The shared deuteron in the enol of malonyl fluoride

In the enol of malonyl fluoride (SMILES O=C(F)/C=C(\O)F), let x be the part of the nuclei's displacement that changes sign when the deuteron moves from one O to the other, and y the accompanying part that does not, in mass-weighted units of 0.587 and 0.728 √u Å. In cm⁻¹, on the whole plane,

H = −49 ∂²/∂x² − 31.8 ∂²/∂y² + V(x) + 3650(y − x²)², V = −2516.6x² + 1540.2x⁴.

The surface was fitted to MP2/def2-TZVP energies near the valley, for |x| ≤ 1 (rms error 80 cm⁻¹); the rounded numbers define H. With other modes frozen and an approximate barrier, its splittings can be far from the molecule's. Bound the lowest levels that are even and odd in x, E₀ and E₁, and δ = E₁ − E₀. All claims are about this model, not about experiment.

Bounds, including intermediate ones, derived ones and any figure marked "at least", are rounded outwards (lower ones down, upper ones up). Percentages and values of δ come from the printed numbers.

The valley y = x² has minima of −1028.0 at x = ±0.904. At each x, the motion in y is an oscillator with ground energy √(31.8·3650) ≥ 340.690. Replacing it by that number lowers H (Brattsev and Epstein's form of the Born–Oppenheimer bound). The remaining −49 d²/dx² + V has certified levels above −577.598 and −557.294, so E₀ and E₁ are at least −236.908 and −216.604.

The same oscillator state, f(x)exp(−a(y − x²)²/2) with a = √(3650/31.8), gives Born and Huang's upper bounds. Its dependence on x adds 2·49·ax² ≤ 1050x² to V, and the levels are at most 248.209 and 397.932. Holding the Gaussian at y = 0.56 instead turns V into 1144.64 − 6604.6x² + 5190.2x⁴, and gives 139.861 and 149.170.

For a convergent lower bound, set aside 0.2 of the spring as a fixed oscillator:

3650(y − x²)² = 730(y − 0.56)² + 2920S² − (730/0.8)(x² − 0.56)², S = y − 0.56 − (x² − 0.56)/0.8.

V plus the negative term is about −17918.25 + 5159.02x² + 627.7(x² − 5.3)². So H is two oscillators, with quanta 1005.6 and 304.72, plus squares. Bazley and Fox's S² ≥ SPS, with P the projector on products of N states in x, of one parity, and L in y, and the like for the other square, leaves a finite matrix. The upper ends are Ritz values in (N + 1) × (L + 1) states. Past 8 × 6, each row is the tightest on E₀ of three sizes tried.

N × L | E₀ | E₁ | δ | time
3 × 2 | [−10945, 56] | [−9810, 72] | [−9866, 11017] | 20 ms
4 × 3 | [−8648, 19] | [−7461, 45] | [−7480, 8693] | 30 ms
6 × 4 | [−4029, 9] | [−3036, 37] | [−3045, 4066] | 30 ms
8 × 6 | [5.7, 7.1] | [33.98, 34.96] | [26.8, 29.3] | 40 ms
11 × 8 | [6.868, 6.932] | [34.759, 34.820] | [27.82, 27.96] | 70 ms
15 × 11 | [6.9168, 6.9182] | [34.8070, 34.8085] | [27.8888, 27.8917] | 200 ms

This passes the adiabatic lower bound at 8 × 6. Relative to the zero-point energy 1030, that bound is off by 24%, Born and Huang's by 23% and the fixed Gaussian's by 13%. For this model of the enol of malonyl fluoride with a deuteron, the best bounds above give 27.8888 ≤ δ ≤ 27.8917. Differences of one-sided bounds are not bounds: the valley alone gives δ ≈ 20.304 (too low), Born and Huang's state gives δ ≈ 149.723 (too high) and the fixed Gaussian gives δ ≈ 9.309 (too low). E₀ lies below the saddle's energy plus the zero-point energy in y, by at least 330.

Gaps and ratios use the printed bounds unless stated. Intermediate decimals and uncertified values are each rounded from full precision.